Ground state of 7 logarithmic charges on the interval (0, 1) beside 2 fixed charges

7 classical unit charges move on the interval (0, 1), with the pair energy −ln|x − x′|. Each also has the energy U(x) = −(1/2) ln|x| − 3 ln|x − 1|, from a charge 1/2 fixed at 0 and a charge 3 fixed at 1. Find the lowest energy E₀, and how close small clusters come to it from below.

Bounds are rounded outwards (lower ones down, upper ones up). Gaps come from the printed bounds.

With the order fixed, every term is convex, so the energy lies above its tangent plane and a stationary point is that sector's minimum. Following Stieltjes, let y = Π(x − x_i). The force on x_i from the other mobile charges is y″/(2y′), and must equal U′ = −(1/2)/x − 3/(x − 1). So (x² − x)y″ + (7x − 1)y′ vanishes at all 7 zeros of y, and is a multiple of y. The leading power fixes the factor as 91.

The operator acts as x ↦ 7x − 1, x² ↦ 16x² − 4x, x³ ↦ 27x³ − 9x², x⁴ ↦ 40x⁴ − 16x³, x⁵ ↦ 55x⁵ − 25x⁴, x⁶ ↦ 72x⁶ − 36x⁵, x⁷ ↦ 91x⁷ − 49x⁶. Matching powers from the top, each coefficient is the one before times −49/19, −1, −25/51, −1/4, −3/25, −1/21, −1/91, so y is proportional to the shifted Jacobi polynomial 50388x⁷ − 129948x⁶ + 129948x⁵ − 63700x⁴ + 15925x³ − 1911x² + 91x − 1, with zeros at 0.015, 0.079, 0.187, 0.33, 0.492, 0.659, 0.816.

The energy needs only symmetric functions. The discriminant Π(x_i − x_j)² is 2⁻⁴·3⁻²·5⁵·7⁷·11⁵·13⁻⁶·17⁻¹⁰·19⁻¹², while |y(0)| = 2⁻²·3⁻¹·13⁻¹·17⁻¹·19⁻¹ and |y(1)| = 2·3·11·13⁻¹·17⁻¹·19⁻¹. So
E₀ = −1.5 ln 3 − 2.5 ln 5 − 3.5 ln 7 − 5.5 ln 11 + 6.5 ln 13 + 8.5 ln 17 + 9.5 ln 19,
which lies between 43.056031 and 43.056032.

Cluster bounds, for comparison. Averaging over all subsets of m charges, E is 42/(m(m − 1)) times the mean energy of a subset in the weaker field tU, with t = (m − 1)/6. The same equation gives a subset's minimum. The last column is the gap per pair, relative to the unit coupling.
m | t | polynomial | best positions | minimum | factor | lower bound | gap
2 | 1/6 | 247x² − 182x + 7 | 0.041, 0.696 | 1.33580 | 21 | 28.051 | 71%
3 | 1/3 | 988x³ − 1092x² + 273x − 7 | 0.029, 0.327, 0.749 | 5.03420 | 7 | 35.239 | 37%
4 | 1/2 | 4199x⁴ − 6188x³ + 2730x² − 364x + 7 | 0.023, 0.195, 0.479, 0.777 | 11.02662 | 7/2 | 38.593 | 21%
5 | 2/3 | 28652x⁵ − 52780x⁴ + 33176x³ − 8294x² + 715x − 11 | 0.019, 0.134, 0.329, 0.565, 0.795 | 19.34700 | 21/10 | 40.628 | 12%
6 | 5/6 | … | 0.017, 0.1, 0.242, 0.424, 0.621, 0.807 | 30.01821 | 7/5 | 42.025 | 4.9%